Frustrating spins 1/2 and 1 on a 7-site fragment of the face-centred cubic lattice

Sites 1, 2, 3, 6 have spin s = 1; sites 4, 5, 7 have spin s = 1/2. H = Σ J Sᵢ·Sⱼ over 8 bonds:
J = 3 on 3–5, 4–6, 5–6, 6–7
J = 2 on 1–3, 2–6
J = x on 2–4, 2–7
As x rises from 0, bound the first point x* at which the ground state's total spin changes.

Bounds are rounded outwards (lower ones down, upper ones up), and the intercepts and slopes of the states' lines are rounded up. Percentages come from the printed bounds.

Write H = A + xB. For x ≤ 0, Lieb–Mattis applies to the sublattices {1,2,4,5,7} and {3,6}, of spins 2×1 + 3×1/2 = 7/2 and 2×1 = 2, so S = 3/2. Let E be the lowest energy with S = 3/2, and F that of the other 5 sectors. Certified diagonalization (<0.1 s) gives, at x = 0:
S | multiplets | energy ≥ | slope ⟨B⟩ ≤
1/2 | 30 | −13.570 | 0.930
3/2 | 42 | −14.478 | 0.974
5/2 | 34 | −11.409 | 0.973
7/2 | 18 | −6.625 | 0.966
9/2 | 6 | 0.186 | 0.982
The one sector left out has energy ≥ 9.999.

Split B into solvable pieces, with S(…) summing spins:
  S₂·S(4,7) ≥ −1×(1 + 1) = −2
So B ≥ −2. By Weyl, F ≥ −13.57 − 2x while E's state at x = 0 gives E ≤ −14.477 + 0.974x, so x* ≥ 0.907/2.974 ≥ 0.304.

E and F are concave, so they lie above their chords and below their states' lines ⟨A⟩ + x⟨B⟩. The spin holds while one of E's lines is under F's chords, and has changed once one of F's lines is under E's chords. A coarse scan first finds the spin changed at x = 2, so start there.
x = 2: E ≥ −12.724 with line −13.518 + 0.398x, and F ≥ −14.028 (S = 1/2) with line −11.92 − 1.053x.
  −14.477 + 0.974x minus F's chord is −0.907 at 0 and 1.499 at 2, so x* ≥ 2×0.907/2.406 ≥ 0.75.
  −11.92 − 1.053x minus E's chord is 2.558 at 0 and −1.302 at 2, so x* ≤ 2×2.558/3.86 ≤ 1.33.
x = 1: E ≥ −13.52 with line −14.451 + 0.933x, and F ≥ −13.066 (S = 1/2) with line −12.396 − 0.668x.
  [0, 1] is safe: at worst, at 1, −13.518 < −13.066.
  −14.451 + 0.933x minus F's chord is −0.452 at 1 and 1.443 at 2, so x* ≥ 1 + 1×0.452/1.895 ≥ 1.238.
  −11.92 − 1.053x minus E's chord is 0.547 at 1 and −1.302 at 2, so x* ≤ 1 + 1×0.547/1.849 ≤ 1.296.
x = 1.32: E ≥ −13.228 with line −14.403 + 0.892x, and F ≥ −13.339 (S = 1/2) with line −12.082 − 0.951x.
  −14.403 + 0.892x minus F's chord is −0.445 at 1 and 0.11344 at 1.32, so x* ≥ 1 + 0.32×0.445/0.55844 ≥ 1.2549.
  −12.082 − 0.951x minus E's chord is 0.487 at 1 and −0.10932 at 1.32, so x* ≤ 1 + 0.32×0.487/0.59632 ≤ 1.2614.
x = 1.26: E ≥ −13.2811 with line −14.417 + 0.9016x, and F ≥ −13.2822 (S = 1/2) with line −12.1122 − 0.9285x.
  −14.417 + 0.9016x minus F's chord is −0.4494 at 1 and 0.001216 at 1.26, so x* ≥ 1 + 0.26×0.4494/0.450616 ≥ 1.2592.
  −12.1122 − 0.9285x minus E's chord is 0.4793 at 1 and −0.00101 at 1.26, so x* ≤ 1 + 0.26×0.4793/0.48031 ≤ 1.2595.

So 1.2592 ≤ x* ≤ 1.2595. The width is 0.024% of the lower end, and Weyl's bound reached 24% of that end. Classical spins start to cant near 1.20. Further diagonalization finds a ground state with S = 1/2 at x = 1.27, 2, 3, 4, 6, 10 and 20.